Quantum Max Cut on a tree with 14 vertices

On 14 qubits, hᵢⱼ = (1 − SWAPᵢⱼ)/2 projects on a singlet. Bound the top eigenvalue λ of Σ hᵢⱼ over the 13 edges 1–2, 2–3, 3–4, 3–9, 5–6, 6–7, 7–8, 7–14, 8–9, 10–11, 11–12, 12–13, 13–14.

Bounds are rounded outwards (lower ones down, upper ones up). Percentages come from the printed bounds, and the share of λ that the matching achieves is rounded down.

Any state's score bounds λ from below. A maximum cut, {1,3,6,8,10,12,14} | {2,4,5,7,9,11,13}, takes every edge, and scores 13/2 as a product state. Singlets on the matching 1–2, 3–4, 5–6, 7–14, 8–9, 10–11, 12–13 leave 1/4 on the other edges, and score 7 + 6/4 = 8.5.

From above, a star of d edges has Σh ≤ (d+1)/2, so the positive parts of 2⟨h⟩ − 1 form a fractional matching. Its dual, yᵢ + yⱼ ≥ 1 with y = 1 on {1,3,6,7,8,11,13} (0 elsewhere), gives λ ≤ (13 + 7)/2 = 10.

Squares of Hermitian operators are nonnegative, and expand by h² = h and {hᵢⱼ, hᵢₖ} = (hᵢⱼ + hᵢₖ − hⱼₖ)/2.
  (8 − 7h₁,₂ − 3h₂,₃)² = 64 − 52.5h₁,₂ − 28.5h₂,₃ − 10.5h₁,₃, weight 17
  (7 − 2h₂,₃ − 5h₃,₄ − 3h₃,₉)² = 49 − 16h₂,₃ − 32.5h₃,₄ − 22.5h₃,₉ − 5h₂,₄ − 3h₂,₉ − 7.5h₄,₉, weight 29
  (5 − 4h₅,₆ − 2h₆,₇)² = 25 − 20h₅,₆ − 12h₆,₇ − 4h₅,₇, weight 47
  (7 − 2h₆,₇ − 3h₇,₈ − 5h₇,₁₄)² = 49 − 16h₆,₇ − 22.5h₇,₈ − 32.5h₇,₁₄ − 3h₆,₈ − 5h₆,₁₄ − 7.5h₈,₁₄, weight 24
  (4 − 2h₇,₈ − 3h₈,₉)² = 16 − 9h₇,₈ − 12h₈,₉ − 3h₇,₉, weight 45
  (4 − 2h₃,₉ − 3h₈,₉)² = 16 − 9h₃,₉ − 12h₈,₉ − 3h₃,₈, weight 33
  (3 − 2(h₁₀,₁₁ + h₁₁,₁₂))² = 9 − 6(h₁₀,₁₁ + h₁₁,₁₂) − 2h₁₀,₁₂, weight 158
  (7 − 5h₁₂,₁₃ − 4h₁₃,₁₄)² = 49 − 35h₁₂,₁₃ − 30h₁₃,₁₄ − 10h₁₂,₁₄, weight 27
  (4 − 3h₇,₁₄ − 2h₁₃,₁₄)² = 16 − 12h₇,₁₄ − 9h₁₃,₁₄ − 3h₇,₁₃, weight 14
The weighted sum is ≥ 0, with constant 17×64 + 29×49 + 47×25 + 24×49 + 45×16 + 33×16 + 158×9 + 27×49 + 14×16 = 9077. Dropping non-edges, each coefficient of −h should reach 948:
  1–2: 17×52.5 = 892.5, short by 55.5
  2–3: 17×28.5 + 29×16 = 948.5
  3–4: 29×32.5 = 942.5, short by 5.5
  3–9: 29×22.5 + 33×9 = 949.5
  5–6: 47×20 = 940, short by 8
  6–7: 47×12 + 24×16 = 948
  7–8: 24×22.5 + 45×9 = 945, short by 3
  7–14: 24×32.5 + 14×12 = 948
  8–9: 45×12 + 33×12 = 936, short by 12
  10–11: 158×6 = 948
  11–12: 158×6 = 948
  12–13: 27×35 = 945, short by 3
  13–14: 27×30 + 14×9 = 936, short by 12
Since h ≤ 1, λ ≤ (9077 + 99)/948 < 9.6794.

Diagonalization certifies 9.2342 ≤ λ ≤ 9.2343. Measured from the lower end, the stars are 8.3% off and these squares 4.8%. At level k of a hierarchy, a semidefinite program finds the best sum of squares of degree-k polynomials in Paulis or swaps:
  Pauli level 1 (91 moments): λ ≤ 13.0001, 41% off
  swap level 1 (3094 moments, 6 s): λ ≤ 9.3014, 0.73% off
  Pauli level 2 (3094 moments, 7 s): λ ≤ 9.2391, 0.053% off

Uncertified ⟨h⟩ at swap level 1 (in brackets, the top eigenstate): 0.93 (0.94) on 1–2, 0.49 (0.48) on 2–3, 0.84 (0.86) on 3–4, 0.56 (0.52) on 3–9, 0.92 (0.92) on 5–6, 0.51 (0.51) on 6–7, 0.58 (0.54) on 7–8, 0.77 (0.76) on 7–14, 0.83 (0.84) on 8–9, 0.88 (0.90) on 10–11, 0.57 (0.54) on 11–12, 0.80 (0.82) on 12–13, 0.63 (0.59) on 13–14. The relaxation puts 4.013 on the 10 pairs within {1,2,3,4,9}, where a total spin ≥ 1/2 allows (5 − 1)(5 + 3)/8 = 4. That constraint alone gives 9.2995, closing 3% of the gap.

By the printed squares alone, the matching achieves 8.5/9.6794 ≥ 87.8% of λ.